Moment hierarchy for a Kitaev–Heisenberg-type model on a three-coordinated trigonal net, K = (1, 1, 1), J = 0.2

Spins 1/2 with Pauli matrices σ = (X, Y, Z) sit on an infinite three-coordinated trigonal net. Its 3D cell has twelve sites (A1 to A12), and A12(0,1,0) is A12 shifted by (0,1,0) cells. Each cell's 18 bonds form three symmetry classes:
class 1, K₁ = 1: x-bonds A1–A2, A5–A7, A9–A12(0,1,0); y-bonds A3–A4, A6–A8, A10–A11 (making dimers)
class 2, K₂ = 1: z-bonds A1–A8(0,−1,−1), A2–A3, A4–A9, A5–A10, A6–A7(−1,1,0), A11–A12 (making dimers)
class 3, K₃ = 1: x-bonds A3–A10(−1,1,−1), A4–A6, A8–A11(0,2,0); y-bonds A1–A12(−1,0,0), A2–A5, A7–A9(0,0,1) (making dimers)
H = Σ K σᵞᵢσᵞⱼ + J Σ σᵢ·σⱼ counts each bond once, with J = 0.2. Here γ is the bond's own axis. Bound the ground-state energy per site, e.

Bounds and proved ranges are rounded outwards (lower ends down, upper ends up). Gaps and percentages come from the printed numbers.

Let k₁, k₂, k₃ be the means of ⟨σᵞσᵞ⟩ over each class and c₁, c₂, c₃ those of ⟨σ·σ⟩ over each class. Then e = 0.5 k₁ + 0.5 k₂ + 0.5 k₃ + 0.1 c₁ + 0.1 c₂ + 0.1 c₃. A symmetry that permutes the bonds' axes permutes X, Y and Z with them, by a rotation that includes time reversal if the permutation is odd. One bond is diagonal in Bell states, with levels −1.6, −0.8, 1.2, 1.2. Term by term, e ≥ −(3/2) × 1.6 = −2.4000.

Any state bounds e from above. These repeat a unit along the given cell vectors, perhaps with commuting or disjoint gates on top, so that interval arithmetic can evaluate them on the infinite lattice.
optimized unit | repeated by | e ≤
twelve unentangled spins | (1,0,0) (0,1,0) (0,0,1) | −0.8 + 10⁻⁶
twelve spins with 18 commuting gates exp(−iθSᶻSᶻ), one a bond, in local axes | (1,0,0) (0,1,0) (0,0,1) | −1.1212
one 12-site cluster | (1,0,0) (0,1,0) (0,0,1) | −1.0531
one 15-site and one 9-site cluster joined by four 4-site, two 3-site and one 2-site gate | (1,1,0) (1,0,1) (0,1,1) | −1.1541

The matrix ⟨P†Q⟩ over any list of operators is positive semidefinite in every state. A ground state averaged over symmetries keeps its energy, so entries can be equated under translations and 12 point operations, and many vanish or coincide by spin symmetries and time reversal. Optimizing over the remaining entries, or moments, is a semidefinite program, whose dual certificate is verified in interval arithmetic. The list is centred on A1, with 1 included, and reach is the sum of an operator's sites' distances from the centre, in bonds. For example, with A1, A2, A8(0,−1,−1), A12(−1,0,0) as sites 0 to 3, the matrix's real part includes
P \ Q | X₀ | X₁ | X₂ | iZ₀Y₂ | iZ₀Y₃
X₀ | 1 | k₁ | ⟨X₀X₂⟩ | ⟨X₀X₂⟩ | k₃
X₁ | k₁ | 1 | ⟨X₁X₂⟩ | 0 | 0
X₂ | ⟨X₀X₂⟩ | ⟨X₁X₂⟩ | 1 | −k₂ | 0
iZ₀Y₂ | ⟨X₀X₂⟩ | 0 | −k₂ | 1 | ⟨Y₂Y₃⟩
iZ₀Y₃ | k₃ | 0 | 0 | ⟨Y₂Y₃⟩ | 1

rung | operators added (how many) | moments | e ≥ | relative gap to −1.1541 | seconds
1 | X, Y, Z to reach 1 (12); H's own bond strings to reach 1 (9) | 17 | −1.3857 | 20% | <0.1
2 | X, Y, Z to reach 2 (30); H's own bond strings to reach 3 (27) | 249 | −1.3857 | 20% | <0.1
3 | other Pauli strings on bonds to reach 3 (54) | 479 | −1.3056 | 13% | <0.1
4 | products of spins two steps apart to reach 2 (81) | 1256 | −1.2839 | 11% | 0.6
5 | three-spin products to reach 3 (243) | 1256 | −1.2533 | 8.6% | 0.6
6 | X, Y, Z to reach 3 (66); other Pauli strings on bonds to reach 5 (126) | 4346 | −1.2465 | 8.0% | 14
Three-spin products live on connected triples.

Starting from rung 5's −1.2533, each group of operators is either dropped or extended by one shell, and the extensions' gains were used to choose rung 6:
operators | e ≥ if dropped | next reach (how many) | moments | e ≥ if extended
X, Y, Z | −1.2533 | 3 (66) | 2734 | −1.2519
H's own bond strings | −1.2533 | 5 (63) | 2462 | −1.2528
other Pauli strings on bonds | −1.2533 | 5 (126) | 2868 | −1.2495
products of spins two steps apart | −1.2550 | not run | – | –
three-spin products | −1.2839 | not run | – | –
Dropping three-spin products costs most, 0.0306 or 31% of that rung's gap. Of the extensions that were run, that of other Pauli strings on bonds gains most, 0.0038 or 3.8% of that rung's gap. Adding other Pauli strings on bonds gained 0.0801 at first, but none of that is lost by dropping them now.

Rung 6 raises the −2.4000 found by hand to −1.2465, with a separate certificate that isn't printed. So −1.2465 ≤ e ≤ −1.1541, which is 0.3541 to 0.4465 below the unentangled state's −0.8. Diagonalizing 12 sites with periods (1,0,0) (0,1,0) (0,0,1) gives an uncertified −1.2427. Minimizing and maximizing a mean under rung 5 and e ≤ −1.1541 bounds it too.
symmetry-averaged mean | rung 6, uncertified | best trial state | proved range
k₁ | −0.531 | −0.415 | −0.833 to −0.165
k₂ | −0.531 | −0.632 | −0.862 to −0.135
k₃ | −0.531 | −0.418 | not run
c₁ | −1.500 | −1.541 | not run
c₂ | −1.500 | −1.116 | not run
c₃ | −1.500 | −1.558 | −2.492 to −0.140

At other values of J, rung 5 and a state with commuting gates, its repeating unit and angles chosen afresh for each row, give these bounds, beside some of the rung's uncertified means:
J | e ≥ | e ≤ | relative gap | c₁ | c₂ | c₃
−0.4 | −1.0788 | −0.9695 | 11% | 0.50 | 0.50 | 0.50
−0.2 | −0.9342 | −0.8367 | 12% | 0.46 | 0.46 | 0.46
0 | −0.8204 | −0.7204 | 14% | −0.55 | −0.55 | −0.55
0.4 | −1.7095 | −1.5319 | 12% | −1.53 | −1.53 | −1.53
0.6 | −2.1683 | −1.9449 | 11% | −1.53 | −1.53 | −1.53
1 | −3.0885 | −2.7732 | 11% | −1.54 | −1.54 | −1.54